Bottom of the lowest band, from local energies, in a body-centred tetragonal lattice with space group I4/m

A particle in the infinite continuum has H = −∇² + V, where

V = −0.3 C₁ + 0.2 C₂
C₁ = cos x cos z + cos y cos z
C₂ = cos(2x + y) cos z + cos(x − 2y) cos z

The coordinates are the phases bᵢ·r of the conventional cell's reciprocal basis, so ∇² = ∂x² + ∂y² + 0.75∂z², with energies in units of ħ²b₁²/2m. Reciprocal vectors G = (h, j, l) have integer entries with h + j + l even, and |G|² = h² + j² + 0.75l². Bound the least energy E₀, which is measured from V's mean.

Bounds are rounded outwards (lower ones down, upper ones up). Percentages come from the printed numbers.

Term by term V ≥ −(0.3×2 + 0.2×2) = −1, and subdividing the cell proves V ≥ v = −0.608. To improve on E₀ ≥ −0.608, write H = (∇ + ∇S)†·(∇ + ∇S) + ε, with S real and periodic. Here ε = V + ∇²S − |∇S|² is the local energy of exp(−S). The first term is nonnegative and annihilates exp(−S), so min ε ≤ E₀ ≤ max ε (Barta).

Build S from C₁ and C₂. Each symmetrized wave C below has −∇²C = tC, so its coefficient in ∇Cᵢ·∇Cⱼ is that in CᵢCⱼ times (tᵢ + tⱼ − t)/2.

wave | t | size at most
C₁ | 1.75 | 2
C₂ | 5.75 | 2
C₃ = cos x cos y | 2 | 1
C₄ = cos 2z | 3 | 1
C₅ = cos 2x + cos 2y | 4 | 2
C₆ = cos x cos y cos 2z | 5 | 1
C₇ = cos 2x cos 2z + cos 2y cos 2z | 7 | 2
C₈ = cos 2x cos 2y | 8 | 1
C₉ = cos(3x + y) + cos(x − 3y) | 10 | 2
C₁₀ = cos(3x − y) + cos(x + 3y) | 10 | 2
C₁₁ = cos 2x cos 2y cos 2z | 11 | 1
C₁₂ = cos(3x + y) cos 2z + cos(x − 3y) cos 2z | 13 | 2
C₁₃ = cos(3x − y) cos 2z + cos(x + 3y) cos 2z | 13 | 2
C₁₄ = cos(4x + 2y) + cos(2x − 4y) | 20 | 2
C₁₅ = cos(4x + 2y) cos 2z + cos(2x − 4y) cos 2z | 23 | 2

C₁² = 1/2 + C₃ + (1/2) C₄ + (1/4) C₅ + C₆ + (1/4) C₇, so |∇C₁|² = 7/8 + (3/4) C₃ + (1/8) C₄ − (1/16) C₅ − (3/4) C₆ − (7/16) C₇
C₁C₂ = (1/2) C₃ + (1/4) C₅ + (1/2) C₆ + (1/4) C₇ + (1/2) C₈ + (1/4) C₉ + (1/2) C₁₁ + (1/4) C₁₂, so ∇C₁·∇C₂ = (11/8) C₃ + (7/16) C₅ + (5/8) C₆ + (1/16) C₇ − (1/8) C₈ − (5/16) C₉ − (7/8) C₁₁ − (11/16) C₁₂
C₂² = 1/2 + (1/2) C₄ + (1/2) C₁₀ + (1/2) C₁₃ + (1/4) C₁₄ + (1/4) C₁₅, so |∇C₂|² = 23/8 + (17/8) C₄ + (3/8) C₁₀ − (3/8) C₁₃ − (17/16) C₁₄ − (23/16) C₁₅

For S = s₁C₁ + s₂C₂, ε has mean −0.875 s₁² − 2.875 s₂², and its terms include C₁ times −0.3 − 1.75 s₁ and C₂ times 0.2 − 5.75 s₂.

The coefficients −6/35 and 4/115 would make ∇²S cancel V. Tuned for a term-by-term estimate, S = −0.17 C₁ + 0.035 C₂ gives
ε = −0.028809375 − 0.0025 C₁ − 0.00125 C₂ − 0.0053125 C₃ − 0.006215625 C₄ + 0.0070125 C₅ + 0.0291125 C₆ + 0.0133875 C₇ − 0.0014875 C₈ − 0.00371875 C₉ − 0.000459375 C₁₀ − 0.0104125 C₁₁ − 0.00818125 C₁₂ + 0.000459375 C₁₃ + 0.0013015625 C₁₄ + 0.0017609375 C₁₅.
The waves add up to at most 0.13261 in size, so E₀ ≥ −0.1615.

Tuned for the true minimum, S = −0.15 C₁ + 0.034 C₂ gives
ε = −0.023011 − 0.0375 C₁ + 0.0045 C₂ − 0.00285 C₃ − 0.005269 C₄ + 0.00586875 C₅ + 0.02325 C₆ + 0.01048125 C₇ − 0.001275 C₈ − 0.0031875 C₉ − 0.0004335 C₁₀ − 0.008925 C₁₁ − 0.0070125 C₁₂ + 0.0004335 C₁₃ + 0.00122825 C₁₄ + 0.00166175 C₁₅.
At (π/2, π/2, 0), ε ≈ −0.0770, and subdivision proves −0.0848 ≤ ε ≤ 0.067 everywhere.

Since min ε is concave in S, it can be maximized numerically, and then proved by subdivision. The listed waves join S in order of their terms' sizes in the last ε above. The shortfall is measured from the upper end of −0.029057 ≤ E₀ ≤ −0.029056, which Ritz's method and a Schur complement give in 545 fully symmetric functions (the ground state is positive, so it has that symmetry).

waves in S | rounded coefficients of C₁, C₂ | E₀ ≥ | relative shortfall | time
C₁ and C₂ | −0.15, 0.034 | −0.0848 | 192% | 0.1 s
+ C₆, C₇ | −0.17, 0.034 | −0.0605 | 108% | 0.2 s
+ C₅, C₁₁, C₁₂ | −0.17, 0.034 | −0.0420 | 45% | 0.5 s
+ C₃, C₄, C₈, C₉, C₁₀, C₁₃, C₁₄, C₁₅ | −0.17, 0.035 | −0.0319 | 9.8% | 0.8 s
+ 15 more from the previous row's ε | −0.17, 0.035 | −0.02931 | 0.87% | 1.3 s

The dual of the first row minimizes the energy over densities subject only to the uncertainty relation ⟨−∇²⟩ ≥ (49/64) ⟨C₁⟩²/⟨7/8 + (3/4) C₃ + (1/8) C₄ − (1/16) C₅ − (3/4) C₆ − (7/16) C₇⟩ and those for other mixtures of C₁ and C₂. These means are uncertified:

mean of | relaxed density | ground state
C₁ | 0.40 | 0.17
C₂ | −0.18 | −0.03
−∇² | 0.069 | 0.029

Second-order perturbation theory gives −0.3²×(1/2)/1.75 − 0.2²×(1/2)/5.75 ≈ −0.029193, which is provably too low, by about 0.47% of |E₀|.